Random springs in a harmonic strained honeycomb lattice: the zero-point energy

Atoms of mass 1 on the infinite strained honeycomb lattice (zigzag chains, joined by vertical bonds) have one displacement x each. A site has 2 zigzag bonds and 1 vertical bond. A bond costs ½K(x_i − x_j)², with K = 4 (zigzag) and 1 (vertical). Independently, with probability 1/5, each zigzag bond has its stiffness multiplied by 3.
Bound the quantum ground-state energy per atom, e, with ħ = 1.

Bounds and ranges, including those in percent, are rounded outwards (lower ends down, upper ends up). Gaps and other percentages come from the printed bounds.

Let ξ = 1 or 3 be the factor on a zigzag bond's stiffness, so that ξ_k = ⟨ξᵏ⟩ = 1.4, 2.6, 6.2, 17. With D the force-constant matrix in mass-weighted coordinates, e = ½ tr √D per atom. This is 1.39456 to 1.39465 if every ξ = 1, and 2.28872 to 2.28892 if every ξ = 3. It is jointly concave in the ξ's and, as a trace norm, jointly convex in their square roots. By Jensen's inequality, the uniform crystal with ξ = 1.4 gives e ≤ 1.6153, and that with ξ = 1.314 ≤ ⟨√ξ⟩² gives e ≥ 1.5704. Raising one ξ lowers D^(−1/2), and with it the slope of e in any other, so e is also concave in the probability. Two pure domains thus give e ≥ 4/5 × 1.39456 + 1/5 × 2.28872 ≥ 1.5733.

At most μ₀ = 1 mode per atom can have ω > 0. The moments μ_k = tr Dᵏ per atom are sums over closed walks on the springs. Staying on one has the weight K(1/m_i + 1/m_j), and stepping to another at the same atom ±K/m. Using one zigzag bond j times brings a factor ξ_j:
μ₁ = 1 + 8ξ₁ = 12.2
μ₂ = 2 + 16ξ₁ + 64ξ₂ + 32ξ₁² = 253.52
μ₃ = 4 + 48ξ₁ + 192ξ₂ + 96ξ₁² + 512ξ₃ + 768ξ₁ξ₂ = 6728.48
μ₄ = 8 + 128ξ₁ + 640ξ₂ + 448ξ₁² + 2048ξ₃ + 3072ξ₁ξ₂ + 4096ξ₄ + 8192ξ₁ξ₃ + 4608ξ₂² + 1024ξ₁²ξ₂ = 203715.904

Now 2e sums ω over the modes, and μ_k sums ω²ᵏ. By Hölder's inequality, e ≤ ½√(μ₀μ₁) ≤ 1.7465 and e ≥ ½√(μ₁³/μ₂) ≥ 1.3381. Polynomials that are nonnegative for ω ≥ 0 and have no odd power beyond ω, summed over the modes, do better:
(ω − 3)²(ω − 5)²(ω² + 16ω + 79) = ω⁶ − 83ω⁴ + 3811ω² − 15360ω + 17775 ≥ 0, so 30720e ≤ 17775μ₀ + 3811μ₁ − 83μ₂ + μ₃, or e ≤ 1.6262.
ω(ω − 3)²(ω − 6)²(11ω³ + 198ω² + 1251ω + 2916) = 11ω⁸ − 1026ω⁶ + 33291ω⁴ − 539460ω² + 944784ω ≥ 0, so 1889568e ≥ 539460μ₁ − 33291μ₂ + 1026μ₃ − 11μ₄, or e ≥ 1.4839.

Such polynomials with n double roots need the moments up to μ_2n, and the best roots are Gauss nodes. The moments are exact, from an expansion in the fluctuations of ξ with the listed number of terms.
n | μ_2n/μ_(2n−1) | terms | e ≥ | e ≤ | gap/upper bound | seconds from n − 1 to n
2 | 30.3 | 37 | 1.495 | 1.619 | 7.7% | 0.003
3 | 34.3 | 150 | 1.534 | 1.594 | 3.8% | 0.003
4 | 36.6 | 565 | 1.5583 | 1.5863 | 1.8% | 0.005
5 | 38.2 | 2064 | 1.5653 | 1.5834 | 1.1% | 0.01
6 | 39.4 | 7333 | 1.5714 | 1.5819 | 0.66% | 0.03
8 | 41.1 | 88623 | 1.5753 | 1.5806 | 0.34% | 0.4
10 | 42.1 | 1039049 | 1.57708 | 1.57996 | 0.18% | 7
11 | 42.5 | 3528691 | 1.57748 | 1.57980 | 0.15% | 30
In all, 1.57748 ≤ e ≤ 1.57980.

The random mixture lies 0.2% to 0.5% above two pure domains. At other probabilities, with n = 10:
probability | μ₁ | μ₂ | e ≥ | e ≤ | excess over domains
0.1 | 10.6 | 182.48 | 1.48511 | 1.48793 | 0.06% to 0.27%
0.25 | 13 | 290 | 1.62280 | 1.62572 | 0.2% to 0.5%
0.5 | 17 | 482 | 1.84900 | 1.85189 | 0.3% to 0.6%
0.75 | 21 | 690 | 2.07069 | 2.07331 | 0.2% to 0.4%
0.9 | 23.4 | 822.48 | 2.20124 | 2.20364 | 0.07% to 0.20%